Uncertainty principles compared for a linear-plus-quadratic potential in three dimensions

A particle in three dimensions has H = −∇² + V with V = 4r² + 4r (ħ²/2m = 1). E₀ is its lowest energy. Find which inequalities for the kinetic energy T bound E₀, and how well.

Bounds are rounded outwards (lower ones down, upper ones up). Gaps and percentages come from the rounded numbers as printed.

The ground state has no node, so work among radial states. Here ∇²ψ = ψ″ + 2ψ′/r, with weight r².

The radial field r^q has divergence (q + 2)r^(q − 1), so Cauchy–Schwarz gives 4T⟨r^(2q)⟩ ≥ (q + 2)²⟨r^(q − 1)⟩². The power means ⟨r^k⟩^(1/k) grow with k.

Hardy, q = −1. T ≥ (1/4)⟨1/r²⟩, so H ≥ U = 4r² + 4r + 1/(4r²), and
  r²(U − 15/4) = 4r⁴ + 4r³ − 15r²/4 + 1/4 = (r − 2/5)²(4r² + 36r/5 + 383/300) + (7/75)(r − 7/10)² ≥ 0
gives E₀ ≥ 15/4 = 3.75.

Coulomb, q = 0. With s = 1/⟨1/r⟩, T ≥ 1/s², while ⟨r²⟩ ≥ s² and ⟨r⟩ ≥ s. So ⟨H⟩ ≥ F = 4s² + 4s + 1/s², and
  s²(F − 33/5) = 4s⁴ + 4s³ − 33s²/5 + 1 = s(s − 3/5)²(4s + 44/5) + (63/25)(s − 22/35)² + 19/4375 ≥ 0
gives E₀ ≥ 33/5 = 6.6.

Intermediate, q = 1/2. With s = ⟨r⟩, ⟨1/√r⟩² ≥ 1/s and T ≥ 25/(16s²), while ⟨r²⟩ ≥ s² and ⟨r⟩ = s. So ⟨H⟩ ≥ F = 4s² + 4s + 25/(16s²), and
  s²(F − 79/10) = 4s⁴ + 4s³ − 79s²/10 + 25/16 = s(s − 2/3)²(4s + 28/3) + (83/30)(s − 3/4)² + s/540 + 1/160 ≥ 0
gives E₀ ≥ 79/10 = 7.9.

Heisenberg, q = 1. With s = √⟨r²⟩, T ≥ 9/(4s²). But ⟨r⟩ ≤ s points the wrong way for 4r, so the minimum of 4s² + 4s + 9/(4s²), about 9.246, is not shown to be a bound. Numerically it lies above E₀.

Upper bound. The mean energy of any trial state is at least E₀. The state ψ = e^(−a²r²/2) has ⟨rⁿ⁺²⟩/⟨rⁿ⟩ = (n + 3)/(2a²) and ⟨r⟩ = 2/(√π·a), and kinetic energy 3a²/2. So ⟨H⟩ = 3a²/2 + 6/a² + 8/(√π·a), which has a minimum near a = 1.59, and a = 8/5 gives E₀ ≤ 96/25 + 75/32 + 5/√π = 4947/800 + 5/√π < 9.005.

So 7.900 ≤ E₀ ≤ 9.005, a gap of 12% of the zero-point energy. Numerically (uncertified) E₀ ≈ 9.0000. On the same scale the lower bounds 3.750, 6.600 and 7.900 miss it by 58%, 27% and 12%, and the upper by 0.056%.